The ground-state spin of Fe₈ as a sulfide-bridged trigonal prism with both ends capped

Sites 1, 2, 3, 4 are Fe³⁺ (s = 5/2); sites 5, 6, 7, 8 are Fe²⁺ (s = 2). H = Σ J Sᵢ·Sⱼ over 15 bonds (model values, cm⁻¹):
J = 300 on 1–2, 1–3, 1–4, 2–3, 2–4, 3–4
J = 100 on 2–5, 3–6, 4–7, 5–6, 5–7, 5–8, 6–7, 6–8, 7–8
Without diagonalizing, which total spin from 0 to 18 has the least energy E(S)? M is the total Sᶻ.

Bounds, including those in the coupled state's steps, are rounded outwards (lower ones down, upper ones up). Differences and the percentage come from the printed bounds.

Lieb–Mattis fails on the loop 1–2–3–1, with its 3 antiferromagnetic bonds. A best collinear state turns 3, 4, 5, 8 down and frustrates 1–2, 3–4, 5–8, 6–7, for an energy −15150 + 2×4550 = −6050 and |M| = 0.

S(A) sums the spins on the sites A, and a ⊗ b → c gives the sizes of two spins and of their sum. In a coupled state Sᵢ acts as gᵢS(A) (projection theorem), with g = 1 at first. Joining A to B adds the energy K times the product S(A)·S(B), where K = Σ J gᵢgⱼ over the bonds between them:
  Align S(2,4) to 5: g = 1/2, inner bonds 300×6.25 = 1875.
  Align S(5,7) to 4: g = 1/2, inner bonds 100×4 = 400.
  S₁ with S(2,4), 5/2 ⊗ 5 → 5/2: product (8.75 − 8.75 − 30)/2 = −15, K = 2×300×(1/2) = 300, energy −4500; g scales by (8.75 − 15)/8.75 = −5/7 and 12/7.
  S(1,2,4) with S₆, 5/2 ⊗ 2 → 9/2: product (24.75 − 8.75 − 6)/2 = 5, K = 0, energy 0; g scales by (8.75 + 5)/24.75 = 5/9 and 4/9.
  S(1,2,4,6) with S₃, 9/2 ⊗ 5/2 → 2: product (6 − 24.75 − 8.75)/2 = −13.75, K = 300×(−25/63) + 2×300×(10/21) + 100×(4/9) = 1900/9, energy −26125/9; g scales by (24.75 − 13.75)/6 = 11/6 and −5/6.
  S(1,2,3,4,6) with S₈, 2 ⊗ 2 → 4: product (20 − 6 − 6)/2 = 4, K = 100×(22/27) = 2200/27, energy 8800/27; g scales by 1/2 and 1/2.
  S(1,2,3,4,6,8) with S(5,7), 4 ⊗ 4 → 0: product (0 − 20 − 20)/2 = −20, K = 2×100×(55/126)×(1/2) + 2×100×(11/27)×(1/2) + 2×100×(1/2)×(1/2) = 25400/189, energy < −2687.8.
So min E ≤ 1875 + 400 − 4500 − 26125/9 + 8800/27 − 2687.8 < −7489.6, with S = 0. A matrix-product state certifies E(0) ≤ −7708.1. Any sector with a lower bound above that is out.

Split H − 300M into solvable pieces, whose minima add up to a lower bound. M′ is a piece's own M:
  100 S₂·S₅ is least at 5/2 ⊗ 2 → 1/2: 100×(−7) = −700; likewise S₃·S₆ and S₄·S₇
  150 S(1,2,3,4)² − 300M′ is least at spin 0: 150×0 − 300×0 = 0
  50 S(5,6,7,8)² − 300M′ is least at spin 2: 50×6 − 300×2 = −300
The pieces' fields total 300 on every site. Subtract the squares' s(s+1) terms, 6450. The sum is −3×700 − 300 − 6450 = −8850, so at M = S, E(S) ≥ −8850 + 300S. That reaches −7708.1 at S ≈ 3.81, and excludes S ≥ 4.

A moment bound minimizes ⟨H⟩ requiring only ⟨O†O⟩ ≥ 0 for spin polynomials O of a given degree (at degree 3, scalars and vectors on connected sites), and that S² acts as S(S+1) in the moments used. Optimality adds two facts about a sector's lowest state: ⟨[H, Sᵢ·Sⱼ×Sₖ]⟩ = 0, and ⟨[O, [H, O]]⟩ ≥ 0 for O = Σ c Sᵢ·Sⱼ. Certified bounds on E(S) (costs are for S = 0), with a dash where one wasn't run:
S | multiplets | degree 1 (9 moments, <0.1 s) ≥ | degree 2 (100, 0.2 s) ≥ | + optimality (100, 0.2 s) ≥ | + degree 3 (556, 3 s) ≥ | trial ≤
0 | 1650 | −8623.8 | −7812.0 | −7803.8 | −7737.2 | −7708.1
1 | 4735 | −8548.8 | −7742.1 | −7731.3 | −7667.4 | −7632.8
2 | 7221 | −8398.8 | −7590.6 | – | – | –
3 | 8844 | −8173.8 | −7359.6 | – | – | –
The spins not listed are already excluded.

Degree 1 removes none; degree 2 removes S = 2 and 3; optimality removes none; degree 3 removes S = 1. E(0) is enclosed to 29.1 cm⁻¹ (0.38% of 7708.1). So the ground state has S = 0, as the collinear state suggests. The lowest level of another spin lies between −7667.4 + 7708.1 = 40.7 and −7632.8 + 7737.2 = 104.4 cm⁻¹ higher.

Uncertified, symmetrized ⟨Sᵢ·Sⱼ⟩ at S = 0 in the last relaxation (trial state in brackets), for one bond of each symmetry class: −2.93 (−2.85) on 1–2, −2.57 (−2.64) on 2–3, −5.62 (−5.57) on 2–5, −1.66 (−1.73) on 5–6, −2.00 (−1.93) on 5–8.